The monomer–dimer gas on the stacked dice lattice with two types of bond

The infinite stacked dice lattice has sites A, B and C in each cell (r₁,r₂,r₃). With a bare letter meaning cell 0, the bonds of type 1 are the translates of A–B, A–B(−1,0,0), A–B(0,−1,0), B–C, B–C(−1,0,0) and B–C(0,−1,0); those of type 2 are the translates of A–A(0,0,1), B–B(0,0,1) and C–C(0,0,1). Dimers cover bonds, no two sharing a site, with activity z on type 1 and 2z on type 2, where z = 1. Bound the pressure p = lim (ln Z)/N per site.

Bounds are rounded outwards (lower ones down, upper ones up), and the gaps between them come from the printed numbers.

By Heilmann–Lieb the matching polynomial's roots are real, with squares x ≤ 4×9 = 36, as a path continues along bonds of total weight at most 9. So p is the mean of g(x) = ½ ln(1 + x), whose derivatives alternate in sign. By Godsil, ⟨xᵏ⟩ counts closed walks of length 2k on the tree of self-avoiding paths, each outward step weighted by its activity over z.

From A or C, the paths of 1, 2, … steps weigh 7, 47, 334, 2180, 14236, and the closed walks of 2, 4, … steps 7, 7² + 3×9 + 2×2×5 = 96, 7³ + 2×7×47 + 3×9² + 2×2×5² + 334 = 1678, then 33172 and 703740.
From B, the paths of 1, 2, … steps weigh 10, 68, 436, 2852, 18832, and the closed walks of 2, 4, … steps 10, 10² + 6×6 + 2×2×8 = 168, 10³ + 2×10×68 + 6×6² + 2×2×8² + 436 = 3268, then 68392 and 1497624.
With nine rings of 4 bonds per cell, of total weight 27, the mean first departs from that on the tree of all non-reversing paths at k = 4: 44984 − 8×27/3 = 44912.

For k = 0, 1, …, the moments mₖ = ⟨xᵏ⟩ begin 1, 8, 120, 2208, 44912, 968368, 21683760, 498581056. The means of (36 − x)xᵏ begin 28, 168, 2112, 34576, 648464, 13177488.

A Gauss, Radau or Lobatto rule replaces the spectrum by a few weighted nodes with the same moments up to order K, fixing none, one or both ends of x's range as nodes. The others are the roots of a polynomial that is orthogonal under the weight which vanishes at those ends. The rule integrates a Hermite interpolant of g, whose remainder has one sign, so rules with a node at 0 give lower bounds and the others upper bounds.
K = 1: Lobatto gives (7/9) g(0) + (2/9) g(36), so p ≥ 0.401.
   Gauss gives g(8), so p ≤ 1.099.
K = 2: Radau gives (7/15) g(0) + (8/15) g(15), so p ≥ 0.739.
   Radau gives (14/15) g(6) + (1/15) g(36) ≈ 0.9081 + 0.1204, so p ≤ 1.029.
K = 3: Lobatto gives (161/396) g(0) + 0.5704 g(88/7) + (17/738) g(36) ≈ 0 + 0.7438 + 0.0416, so p ≥ 0.785.
   Gauss, from the roots of 7x² − 156x + 408, gives 0.6936 g((78 − 2√807)/7) + 0.3064 g((78 + 2√807)/7) ≈ 0.483 + 0.461, so p ≤ 0.944.
K = 4: Radau, from the roots of 51x² − 1474x + 8034, gives 0.2940 g(0) + 0.5067 g(7.288) + 0.1993 g(21.61) ≈ 0 + 0.5358 + 0.3107, so p ≥ 0.846.
   Radau, from the roots of 483x² − 9583x + 21066, gives 0.639570 g(2.51777) + 0.35261 g(17.323) + 0.007820 g(36) ≈ 0.40223 + 0.51272 + 0.01412, so p ≤ 0.930.
K = 5: Lobatto, from the roots of 10533x² − 280605x + 1359814, gives 0.2692 g(0) + 0.4931 g(6.368) + 0.2351 g(20.27) + 0.002619 g(36) ≈ 0 + 0.492 + 0.359 + 0.005, so p ≥ 0.856.
   Gauss, from the roots of 1181x³ − 42073x² + 362986x − 462776, gives 0.4990 g(1.537) + 0.3601 g(11.08) + 0.1409 g(23.00) ≈ 0.232 + 0.449 + 0.224, so p ≤ 0.905.
K = 6: Radau, from the roots of 57847x³ − 2457521x² + 29245762x − 85163692, gives 0.2157 g(0) + 0.4211 g(4.322) + 0.25895 g(14.240) + 0.1042 g(23.92) ≈ 0 + 0.3520 + 0.3527 + 0.1675, so p ≥ 0.872.
   Radau, from the roots of 823678x³ − 27464819x² + 215888413x − 240823078, gives 0.4650 g(1.332) + 0.3661 g(9.945) + 0.1680 g(22.07) + 0.0008862 g(36) ≈ 0.197 + 0.438 + 0.264 + 0.002, so p ≤ 0.901.

Gaps are relative to the last row's midpoint, p ≈ 0.885, and K = 9 is skipped.
K | p ≥ | p ≤ | gap/p
6 | 0.872 | 0.901 | 3.3%
7 | 0.875 | 0.893 | 2.0%
8 | 0.880 | 0.891 | 1.2%
10 | 0.8832 | 0.8872 | 0.45%
These rules and 10 exact moments took 1 s. The Mayer series begins 4 − 30 + 368 − 5614 ≈ −5272, with growing terms. At K = 8, knowing only x ≤ 72 gives p ≤ 0.892, and having no ceiling p ≤ 0.893, which multiply the gap by 1.1 and 1.2.

The covered share of the sites is ρ = ⟨zx/(1 + zx)⟩. Its derivatives in x alternate too, and the rules without the top node are Padé approximants. These are the first few.
ρ ≤ 8z/(1 + 8z) ≤ 0.8889
ρ ≥ 8z/(1 + 15z) = 0.5000
ρ ≤ (56z + 408z²)/(7 + 156z + 408z²) ≤ 0.8127
ρ ≥ (408z + 5672z²)/(51 + 1474z + 8034z²) ≥ 0.6360
ρ ≤ (9448z + 194864z² + 462776z³)/(1181 + 42073z + 362986z² + 462776z³) ≤ 0.7677
K = 10 gives 0.713 ≤ ρ ≤ 0.730. The Bethe approximation, which ignores rings, gives p ≈ 0.8840, and that is not excluded by the bounds.